A donor in a parabolic dot and a magnetic field

The confinement has ω_x = 0.1, ω_y = 0.1 and ω_z = 0.1, and B = 1 lies along z. In effective atomic units and without spin, H = ½(p + A)² + 0.005x² + 0.005y² + 0.005z² − 1/r, with A = (−½y, ½x, 0). Enclose E, the lowest level with L_z = m = −3 and odd parity under z → −z, in the 3D continuum.

Bounds, including intermediate ones, are rounded outwards (lower ones down, upper ones up), and each ε up to which W ≥ 0 is proved is rounded down. Gaps and percentages come from the printed numbers.

In this sector H = H₀ − 1/r with H₀ = ½p² + 0.13ρ² + 0.005z² − 1.5, where ρ² = x² + y². Its transverse frequency is 0.5099. Its spectrum in the sector starts at E₀ = 4·0.5099 + 1.5·0.1 − 1.5 ≈ 0.6896.

Dropping the harmonic terms leaves the Coulomb level n = 5, so E ≥ −1/50 − 1.5. By the diamagnetic inequality in the half-space z > 0, 0.225(p + A)² − 1/r ≥ −0.125/0.45. The rest of H is at least 0.4255, so E ≥ 0.1477. The tangent 0.13ρ² ≥ 1.516 − 4.42/ρ² turns |m| = 3 into 0.4 and n into 2.4, so dropping the well in z, E ≥ −0.0709. Giving 0.065p² to the attraction puts its level n = 5 at −0.02/0.13. Then H₀ − 0.065p² starts at 2.1896·√0.87 − 1.5 ≥ 0.5423. Together, E ≥ 0.3884. From above, the trial function r⁴ e^(−λr) with nℓ = 5g has ⟨H⟩ = 0.5λ² − 0.2λ − 1.5 + 3.165/λ², and λ = 1.6 gives E ≤ 0.6964.

To prove E ≥ ε, show that H − ε has no negative eigenvalue. For a share t of the kinetic energy, write H − ε = [t(p² + λ²)/2 − 1/r] + W. The bracket is diagonal in the Sturmians, which are Coulomb functions with the common exponent λ and ⟨1/r⟩ = 1. Its entries are tλn − 1, with n = radial nodes + ℓ + 1, so only the first few are negative. If W ≥ 0, then W ≥ WP(PWP)⁻¹PW for any projector P (Aronszajn), and with P on a few Sturmians that leaves a finite matrix. For one function φ, with w = ⟨s, Wφ⟩ on each Sturmian s, the determinant changes sign, so that one negative eigenvalue is lifted, if ⟨φ, Wφ⟩ + Σw²/(tλn − 1) < 0. Sturmians left out of a table have w = 0.

Take t = 0.102, λ = 1.8 and ε = 0.409. Then H₀ − 0.051p² starts at 2.18961·√0.898 − 1.5 ≥ 0.57493. That is at least ε + tλ²/2 = 0.57424, so W ≥ 0. For the single Sturmian φ with nℓ = 5g,
  Wφ = [8.082/r − 3.529 + 0.13ρ² + 0.005z²]φ.
The table has each operator's element between s and φ at λ = 1. By scaling, w is their sum with the weights −3.529/1.8 ≈ −1.96056, 0.13/1.8³ ≈ 0.0222908 and 0.005/1.8³ ≈ 8.57339e-4, plus 8.082 for s = φ.
s (nℓ) | overlap | ρ² | z² | w | tλn − 1 | w²/(tλn − 1)
5g | 5 | 120 | 45 | 0.9927 | −0.082 | −12.02
6g | −√10/2 | −36√10 | −27√10/2 | 0.5257 | 0.1016 | 2.720
7g | 0 | 72√55/11 | 27√55/11 | 1.098 | 0.2852 | 4.227
7i | 0 | −42√110/11 | 42√110/11 | −0.8583 | 0.2852 | 2.583
8g | 0 | −12√55/11 | −9√55/22 | −0.1829 | 0.4688 | 0.07136
8i | 0 | 6√385/11 | −6√385/11 | 0.2294 | 0.4688 | 0.1123
The last column and ⟨φ, Wφ⟩ = 0.9927 add up to −1.3 < 0. That lifts the bracket's only negative entry, so E ≥ 0.409.

Now P takes all Sturmians with n ≤ N. The upper bound is Rayleigh–Ritz's in the same shells, with its own λ, and both are checked in interval arithmetic.
N | functions | λ | t | lower | upper | gap/binding | seconds, given λ
5 | 1 | 1.7 | 0.109 | 0.409 | 0.70 | 1.2 | 0.01
6 | 2 | 2.2 | 0.0771 | 0.414 | 0.63 | 0.86 | 0.01
7 | 4 | 1.8 | 0.096 | 0.426 | 0.511 | 0.34 | 0.009
9 | 9 | 2 | 0.0818 | 0.4344 | 0.462 | 0.11 | 0.01
11 | 16 | 2 | 0.0808 | 0.4376 | 0.4453 | 0.031 | 0.01
14 | 30 | 2 | 0.08038 | 0.43899 | 0.4406 | 0.0064 | 0.02
18 | 56 | 2.5 | 0.05911 | 0.439176 | 0.439279 | 4.1e-4 | 0.03
24 | 110 | 2.5 | 0.0591 | 0.4391927 | 0.43919606 | 1.3e-5 | 0.07
32 | 210 | 3 | 0.04465 | 0.439195254 | 0.439195275 | 8.4e-8 | 0.2
With E₀ ≈ 0.6896078054, the binding energy obeys 0.250412530 ≤ E₀ − E ≤ 0.250412552, and relative gaps use its lower end. The earlier lower bounds fall short of the best upper one by 782% (free atom), 116% (diamagnetic inequality), 204% (tangent), 20% (shared kinetic energy) and 12% (one-function projection).

Keeping only the lowest angular momenta, at N = 24 and the same λ, with t searched afresh:
max ℓ | its weight in ψ at N = 32 (uncertified) | lower | upper
4 | 0.6719 | 0.416 | 0.60
6 | 0.2435 | 0.4324 | 0.488
8 | 0.0653 | 0.4374 | 0.455
10 | 0.0152 | 0.43873 | 0.4439
12 | 0.0033 | 0.43908 | 0.4405

At N = 24 and λ = 2.5, a small t leaves more Sturmians with tλn < 1, and a large t makes W ≥ 0 fail sooner:
t | 1/(tλ) | W ≥ 0 is proved up to ε = | lower
0.006 | 66.7 | 0.6642 | none found
0.01 | 40.0 | 0.6473 | none found
0.03 | 13.3 | 0.5627 | 0.439162
0.0591 | 6.77 | 0.4392 | 0.4391927
0.11 | 3.64 | 0.2219 | 0.221

The best Ritz function's moments (uncertified), with the first trial's in brackets, are ⟨1/r⟩ ≈ 0.265 (0.320), ⟨ρ²⟩ ≈ 7.58 (9.38) and ⟨z²⟩ ≈ 10.0 (3.52).

Other levels, bounded the same way:
sector | level | lower | upper | level − E ≥ | ≤
m = 0, even in z | 1 | −0.32220 | −0.32219 | −0.76140 | −0.76138
m = 0, odd in z | 1 | 0.28511 | 0.28512 | −0.15409 | −0.15407
m = −1, even in z | 1 | 0.06838 | 0.06841 | −0.37082 | −0.37078

The sector's lowest level of H + gρ² is concave in g, and its slope is the mean ⟨ρ²⟩. So the chords between lower bounds at ±g and E ≤ 0.439195275 enclose that mean.
g | lower at g | lower at −g | mean ≥ | ≤
0.04 | 0.722805840 | 0.109031630 | 7.0 | 8.3
0.004 | 0.469306064 | 0.408632354 | 7.52 | 7.65
0.0004 | 0.442226342 | 0.436159646 | 7.577 | 7.590
The magnetic moment is −dE/dB = 1.5 − 0.25⟨ρ²⟩, so it lies between −0.3975 and −0.3942.